Single positivity conditions for spinless fermions on a graph of six sites and eight bonds

The c are fermion operators, and n = c†c. There are N particles. Enclose the lowest eigenvalue E₀ of
  H = 4n₁n₂ + 4n₁n₃ + 4n₂n₄ + 4n₃n₄ + 4n₃n₅ + 4n₃n₆ + 4n₄n₅ + 4n₄n₆ − (c†₁c₂ + c†₁c₃ + c†₂c₄ + c†₃c₄ + c†₃c₅ + c†₃c₆ + c†₄c₅ + c†₄c₆ + h.c.); N = 4

Bounds are rounded outwards (lower ones down, upper ones up). Percentages come from the rounded numbers as printed.

H is unchanged by complex conjugation and the site permutations (5 6) and (1 2)(3 4). Average the ground state over the group that these generate, and write ≃ between operators that then have equal means. Then H ≃ −2c†₁c₂ − 4c†₁c₃ − 2c†₃c₄ − 8c†₃c₅ + 4n₁n₂ + 8n₁n₃ + 4n₃n₄ + 16n₃n₅. The aim is to write this as a constant plus positive multiples of operators P with ⟨P⟩ ≥ 0. Below, |A|² is A†A. The standard conditions D, Q and G are A†A for A made of cc, c†c† and c†c, while T1 and T2 are A†A + AA† for ccc and c†cc.

With inequalities on single sites and bonds, the operators are
  P₁ = Σn − 4 ≃ −4 + 2n₁ + 2n₃ + 2n₅ (mean 0)
  P₂ = (1 − n₁)(1 − n₂) = 1 − n₁ − n₂ + n₁n₂ ≃ 1 − 2n₁ + n₁n₂ (Q)
  P₃ = |n₁(1 − n₂) − c†₁c₂|² = n₁ + n₂ − 2n₁n₂ − (c†₁c₂ + h.c.) ≃ 2n₁ − 2c†₁c₂ − 2n₁n₂
  P₄ = (1 − n₁)(1 − n₃) = 1 − n₁ − n₃ + n₁n₃ (Q)
  P₅ = |n₁(1 − n₃) − 3c†₁c₃|² = n₁ + 9n₃ − 10n₁n₃ − (3c†₁c₃ + h.c.) ≃ n₁ + 9n₃ − 6c†₁c₃ − 10n₁n₃
  P₆ = |n₁(1 − n₃) − 5c†₁c₃|² = n₁ + 25n₃ − 26n₁n₃ − (5c†₁c₃ + h.c.) ≃ n₁ + 25n₃ − 10c†₁c₃ − 26n₁n₃
  P₇ = n₃n₄ (D)
  P₈ = |n₃(1 − n₄) − c†₃c₄|² = n₃ + n₄ − 2n₃n₄ − (c†₃c₄ + h.c.) ≃ 2n₃ − 2c†₃c₄ − 2n₃n₄
  P₉ = (1 − n₃)(1 − n₅) = 1 − n₃ − n₅ + n₃n₅ (Q)
  P₁₀ = |2n₃(1 − n₅) − c†₃c₅|² = 4n₃ + n₅ − 5n₃n₅ − (2c†₃c₅ + h.c.) ≃ 4n₃ + n₅ − 4c†₃c₅ − 5n₃n₅
  P₁₁ = |3n₃(1 − n₅) − c†₃c₅|² = 9n₃ + n₅ − 10n₃n₅ − (3c†₃c₅ + h.c.) ≃ 9n₃ + n₅ − 6c†₃c₅ − 10n₃n₅
Then 111H ≃ 1362P₁ + 666P₂ + 111P₃ + 1684P₄ + 64P₅ + 6P₆ + 666P₇ + 111P₈ + 2936P₉ + 192P₁₀ + 20P₁₁ + 162, so E₀ ≥ 54/37 ≥ 1.4594.

Allowing triangles too, the new operators are
  P₁₂ = |5n₃(1 − n₅) − c†₃c₅|² = 25n₃ + n₅ − 26n₃n₅ − (5c†₃c₅ + h.c.) ≃ 25n₃ + n₅ − 10c†₃c₅ − 26n₃n₅
  P₁₃ = |c†₃ + c†₄ + 2c†₅|² = 6 − n₃ − n₄ − 4n₅ − (c†₃c₄ + 2c†₃c₅ + 2c†₄c₅ + h.c.) ≃ 6 − 2n₃ − 4n₅ − 2c†₃c₄ − 8c†₃c₅
  P₁₄ = n₃n₄n₅ + (1 − n₃)(1 − n₄)(1 − n₅) = 1 − n₃ − n₄ − n₅ + n₃n₄ + n₃n₅ + n₄n₅ ≃ 1 − 2n₃ − n₅ + n₃n₄ + 2n₃n₅ (T1)
Then 51H ≃ 612P₁ + 306P₂ + 51P₃ + 748P₄ + 34P₅ + 48P₈ + 968P₉ + 44P₁₁ + 12P₁₂ + 3P₁₃ + 300P₁₄ + 108, so E₀ ≥ 36/17 ≥ 2.1176.

For an upper bound, take the state (unnormalized; a ket lists its sites' occupations, and its own creation operators stand in the order of those sites):
  |111010⟩ − |111001⟩ + |110110⟩ − |110101⟩ − 6|110011⟩ − |100111⟩ + |011011⟩ on sites 1, 2, 3, 4, 5 and 6, with ⟨c†₁c₂⟩ = ⟨n₃n₄⟩ = 0, ⟨c†₁c₃⟩ = ⟨c†₂c₄⟩ = ⟨c†₃c₅⟩ = ⟨c†₃c₆⟩ = ⟨c†₄c₅⟩ = ⟨c†₄c₆⟩ = 1/7, ⟨c†₃c₄⟩ = ⟨n₁n₃⟩ = ⟨n₂n₄⟩ = ⟨n₃n₅⟩ = ⟨n₃n₆⟩ = ⟨n₄n₅⟩ = ⟨n₄n₆⟩ = 1/21, ⟨n₁n₂⟩ = 20/21
This gives −12·(1/7) − 2·(1/21) = −38/21 from the hopping and 4·(20/21) + 24·(1/21) = 104/21 from the interaction. So ⟨H⟩ = 22/7 ≤ 3.1429.

Hence 2.1176 ≤ E₀ ≤ 3.1429, a gap of 57% of the energy that the trial state gains by hopping (1.810). Numerically (uncertified) E₀ ≈ 3.0443, so the lower bound has 90% of the slack.